Hydrogen at the focus of a hard spheroid

Let r₁ and r₂ be the distances from z = −1.5 and z = 1.5 on the axis. An electron is kept to r₁ + r₂ < 4.5, with ψ = 0 on the boundary and H = −½∇² − 1/r₂, in atomic units. Enclose E, the lowest level with L_z = 0, in the 3D continuum.

Bounds are rounded outwards (lower ones down, upper ones up), as are the least and greatest ratios before they are added. Gaps come from the printed numbers.

Removing the wall gives E ≥ −1/2. The ball of radius 0.75 about the nucleus fits inside, so a local-energy bound in it gives E ≤ 5.404. The ball of radius 3.75 contains the cavity, so a local-energy bound in it gives E ≥ −0.4756.

With ξ, η = (r₁ ± r₂)/3 and ψ = f(ξ)g(η), 2r₁r₂(H − ε)ψ/ψ = α(ξ) + β(η), where
  αf = (1 − ξ²)f″ − 2ξf′ − (4.5εξ² + 3ξ)f,
  βg = (η² − 1)g″ + 2ηg′ + (4.5εη² − 3η)g.
For positive f and g that vanish at the wall, min α + min β ≥ 0 proves E ≥ ε, and max α + max β ≤ 0 proves E ≤ ε, since (H − ε)ψ/ψ then has one sign (Barta). Put ξ = 1 + ½t in f and η = 1 − 2t in g, with derivatives in t from now on. When a quotient's numerator and denominator are expanded in t^j(1 − t)^(n − j), it is a weighted mean of the ratios of their coefficients.

At ε = 0.56:
  αf = −(4t + t²)f″ − (4 + 2t)f′ − (5.52 + 4.02t + 0.63t²)f, and a finite α needs f″(1) = −(6/5)f′(1),
  f = (1 − t)(33 − 14t + t²) = 33 − 47t + 15t² − t³,
  α = (5.84 − 13.38t + 17.97t² + 4.8t³ − 0.63t⁴)/(33 − 14t + t²),
  with ratios 5.84/33 ≈ 0.1770, 9.98/118 ≈ 0.0846, 12.87/157 ≈ 0.0820, 23.96/92 ≈ 0.2604, 14.6/20 ≈ 0.7300.
  βg = −(t − t²)g″ − (1 − 2t)g′ − (0.48 + 4.08t − 10.08t²)g,
  g = 18 − 8t − 24t² + 17t³ + t⁴ − 2t⁵,
  β = (−0.64 + 10.4t − 71.4t² + 197.12t³ − 241.76t⁴ + 108.24t⁵ + 18.24t⁶ − 20.16t⁷)/(18 − 8t − 24t² + 17t³ + t⁴ − 2t⁵),
  with ratios −0.64/18 ≈ −0.0356, 5.92/118 ≈ 0.0502, −22.44/306 ≈ −0.0733, −26.28/407 ≈ −0.0646, 18.32/299 ≈ 0.0613, −5.76/121 ≈ −0.0476, −1.16/25 ≈ −0.0464, 0.04/2 ≈ 0.0200.
Since 0.081 − 0.074 > 0, E ≥ 0.56.

At ε = 0.63:
  αf = −(4t + t²)f″ − (4 + 2t)f′ − (5.835 + 4.335t + 0.70875t²)f,
  f = (1 − t)(82 − 33t + t³) = 82 − 115t + 33t² + t³ − t⁴,
  α = (−18.47 − 0.915t + 12.9375t² − 2.44625t³ − 4.335t⁴ − 0.70875t⁵)/(82 − 33t + t³),
  with ratios −18.47/82 ≈ −0.225, −93.265/377 ≈ −0.247, −175.4225/688 ≈ −0.255, −153.82375/623 ≈ −0.247, −66.425/280 ≈ −0.237, −13.9375/50 ≈ −0.279.
  βg = −(t − t²)g″ − (1 − 2t)g′ − (0.165 + 5.34t − 11.34t²)g,
  g = 9 − 2t − 15t² + 8t³ + 3t⁴ − 2t⁵,
  β = (0.515 + 8.27t − 46.785t² + 104.1t³ − 103.315t⁴ + 15.03t⁵ + 44.7t⁶ − 22.68t⁷)/(9 − 2t − 15t² + 8t³ + 3t⁴ − 2t⁵),
  with ratios 0.515/9 ≈ 0.057, (95/8)/61 ≈ 0.195, 13.65/162 ≈ 0.084, 12.25/218 ≈ 0.056, 28.66/160 ≈ 0.179, −3.3/64 ≈ −0.052, 0.515/13 ≈ 0.040, −0.165/1 ≈ −0.165.
Since −0.22 + 0.20 < 0, E ≤ 0.63.

Polynomials fitted to flatten α and β do better, and are checked exactly. Numerical solutions guide the fits and each ε. The ranges are taken at ε ≈ E, and gaps are relative to the rise 1.09 above the free level.
degree | range of α | range of β | lower | upper | relative gap | seconds
2 | 2.1 | 1.3 | 0.41 | 1.32 | 0.83 | 0.1
3 | 0.22 | 0.24 | 0.53 | 0.67 | 0.13 | 0.2
4 | 0.014 | 0.060 | 0.584 | 0.606 | 0.020 | 0.2
6 | 2.4e-5 | 0.0011 | 0.59420 | 0.59451 | 2.8e-4 | 0.2
8 | 2.0e-8 | 1.0e-5 | 0.5943504 | 0.5943532 | 2.6e-6 | 0.2
11 | 1.3e-14 | 1.0e-8 | 0.5943518015 | 0.5943518042 | 2.5e-9 | 0.2
α and β approach the separation constants −0.04019 and 0.04019 (uncertified).

Varying the wall's ξ:
wall's ξ | lower | upper
1.35 | 1.32620 | 1.32621
1.5 | 0.59435 | 0.59436
1.7 | 0.09862 | 0.09863
1.9 | −0.15532 | −0.15531